Ground-state bootstrap of a chain of quartic oscillators

On the whole of ℝ³, with ħ = 1, H = ½(p_x² + p_y² + p_z²) + V and
  V = (x² + y² + z²) + 0.5(x⁴ + y⁴ + z⁴) + [(x² − y²)² + (y² − z²)²].
Bound the ground energy E₀ on both sides.

Bounds, including derived ones, are rounded outwards (lower ones down, upper ones up). Widths and growth factors come from the printed numbers, and keep two significant digits.

Expanded, V = 1.5x⁴ − 2x²y² + 2.5y⁴ − 2y²z² + 1.5z⁴ + x² + y² + z². The ground state is invariant under z → −z, y → −y, x → −x and (x, z) → (z, x). The partial derivatives of V are
  V_x = 6x³ − 4xy² + 2x
  V_y = −4x²y + 10y³ − 4yz² + 2y
  V_z = −4y²z + 6z³ + 2z
Stationarity, ⟨[H, O]⟩ = 0, gives
  O = xp_x: ⟨p_x²⟩ = 6⟨x⁴⟩ − 4⟨x²y²⟩ + 2⟨x²⟩
  O = yp_y: ⟨p_y²⟩ = −4⟨x²y²⟩ + 10⟨y⁴⟩ − 4⟨y²z²⟩ + 2⟨y²⟩
So E₀ = ⟨ε⟩, with ε = 4.5x⁴ − 6x²y² + 7.5y⁴ − 6y²z² + 4.5z⁴ + 2x² + 2y² + 2z².

Every state has ⟨O†O⟩ ≥ 0, and the ground state also has ⟨O†[H, O]⟩ ≥ 0, as O cannot lower its energy. For O = ∂_x + W, with a polynomial W, these are ⟨P⟩ ≥ 0 and ⟨N⟩ ≥ 0, where
  P = xV_x + W² − W_x, N = ½V_xx − 2WV_x + 0.5|∇W|², and likewise in the other variables.

From below:
  O = ∂_x + 1.6x: P₁ = 6x⁴ − 4x²y² + 4.56x² − 1.6
  O = ∂_y + 1.6y: P₂ = −4x²y² + 10y⁴ − 4y²z² + 4.56y² − 1.6
  O = ∂_z + 1.6z: P₃ = −4y²z² + 6z⁴ + 4.56z² − 1.6
  ε − 0.5P₁ − 0.5P₂ − 0.5P₃ = 1.5x⁴ − 2x²y² + 2.5y⁴ − 2y²z² + 1.5z⁴ − 0.28x² − 0.28y² − 0.28z² + 2.4
This equals 2.26 + vᵀGv, where the positive pivots of G's Gaussian elimination show that it is a sum of squares:
  v = (z², y², x², 1), G = [1.5, −1, 0, −0.14; −1, 2.5, −1, −0.14; 0, −1, 1.5, −0.14; −0.14, −0.14, −0.14, 0.14], pivots ≈ 1.5, 1.8, 0.95, 0.022
Hence E₀ ≥ 2.26.

From above:
  O = ∂_x + 3x: N₄ = −36x⁴ + 24x²y² − 3x² − 2y² + 5.5
  O = ∂_y + 3.8y: N₅ = 30.4x²y² − 76y⁴ + 30.4y²z² − 2x² − 0.2y² − 2z² + 8.22
  O = ∂_z + 3z: N₆ = 24y²z² − 36z⁴ − 2y² − 3z² + 5.5
  −ε − 0.2N₄ − 0.2N₅ − 0.2N₆ = 2.7x⁴ − 4.88x²y² + 7.7y⁴ − 4.88y²z² + 2.7z⁴ − x² − 1.16y² − z² − 3.844
This equals −4.75 + vᵀGv:
  v = (z², y², x², 1), G = [2.7, −2.44, 0, −0.5; −2.44, 7.7, −2.44, −0.58; 0, −2.44, 2.7, −0.5; −0.5, −0.58, −0.5, 0.906], pivots ≈ 2.7, 5.5, 1.6, 0.052
Hence E₀ ≤ 4.75.

Give weight 1 to x, y and z and weight 2 to each momentum. Both conditions, for all O up to a total weight, and stationarity, for products of two such O, form a semidefinite program in the moments. Its least and greatest ⟨H⟩ bound E₀, and its duals are checked exactly. The width between the bounds is relative to the zero-point energy, E₀ − min V ≈ 2.92.

constraints | free moments | lower | upper | width | seconds
⟨V⟩ with position moments only | 6 | 0 | none | — | 0.02
weight 2, without ⟨O†[H, O]⟩ ≥ 0 | 6 | 2.28 | none | — | 0.03
weight 2 (13 operators) | 6 | 2.28 | 4.51 | 0.76 | 0.07
weight 3 (32 operators) | 14 | 2.9110 | 2.985 | 0.025 | 0.2
weight 4 (71 operators) | 27 | 2.917118 | 2.9185 | 4.7×10⁻⁴ | 0.4
weight 5 (140 operators) | 49 | 2.91720369 | 2.9172079 | 1.4×10⁻⁶ | 1
weight 6 (259 operators) | 81 | 2.91720433 | 2.91720436 | 1.0×10⁻⁸ | 5

Trial states give E₀ ≤ 2.9229 (Hartree product) and E₀ ≤ 2.91720435 (24 oscillator states a variable). The bootstrap's upper bound passes the first at weight 4.

With constraints left out at weight 4, each bound's distance from the opposite end of the best interval, [2.91720433, 2.91720435], grows by the factor in brackets:

restriction | lower | upper
momenta appear in no product | 2.901 (×190) | 4.51 (×1200)
no O above weight 2 mixes three variables | 2.917113 (×1.1) | 2.9186 (×1.1)
⟨O†O⟩ only without momenta | 2.38 (×6200) | 3.08 (×130)
⟨O†[H, O]⟩ ≥ 0 only to weight 3, stationarity kept | 2.9110 (×72) | 2.985 (×52)
no O of weight 4 acts on x or z | 2.9128 (×51) | 2.965 (×37)

The same constraints bound other means. The further columns are uncertified.

mean of | certified at weight 4 | a loose optimum at weight 2, without ⟨O†[H, O]⟩ ≥ 0 | Hartree product state
x² | [0.22794, 0.22842] | 0.3090 | 0.23
y² | [0.21023, 0.21100] | 0.31 | 0.21
x²y² | [0.05087, 0.05123] | 0.095 | 0.048
x²z² | [0.05208, 0.05249] | 0.095 | 0.052
x⁴ | [0.14350, 0.14375] | 0.09549 | 0.14
p_x² | [1.11349, 1.11430] | 0.81 | 1.12

The loose optimum has ⟨x⁴⟩/⟨x²⟩² = 1.00, as if |x| took a single value, while the true ratio is in [2.750, 2.767]. The variance of x is at least 0.227, so the dipole sum rule makes its polarizability at least 4 × 0.227² ≥ 0.206. The harmonic approximation min V + ½Σω, with min V ≈ 0 and ω ≈ 1.41, 1.41, 1.41, gives 2.115, which is provably too low.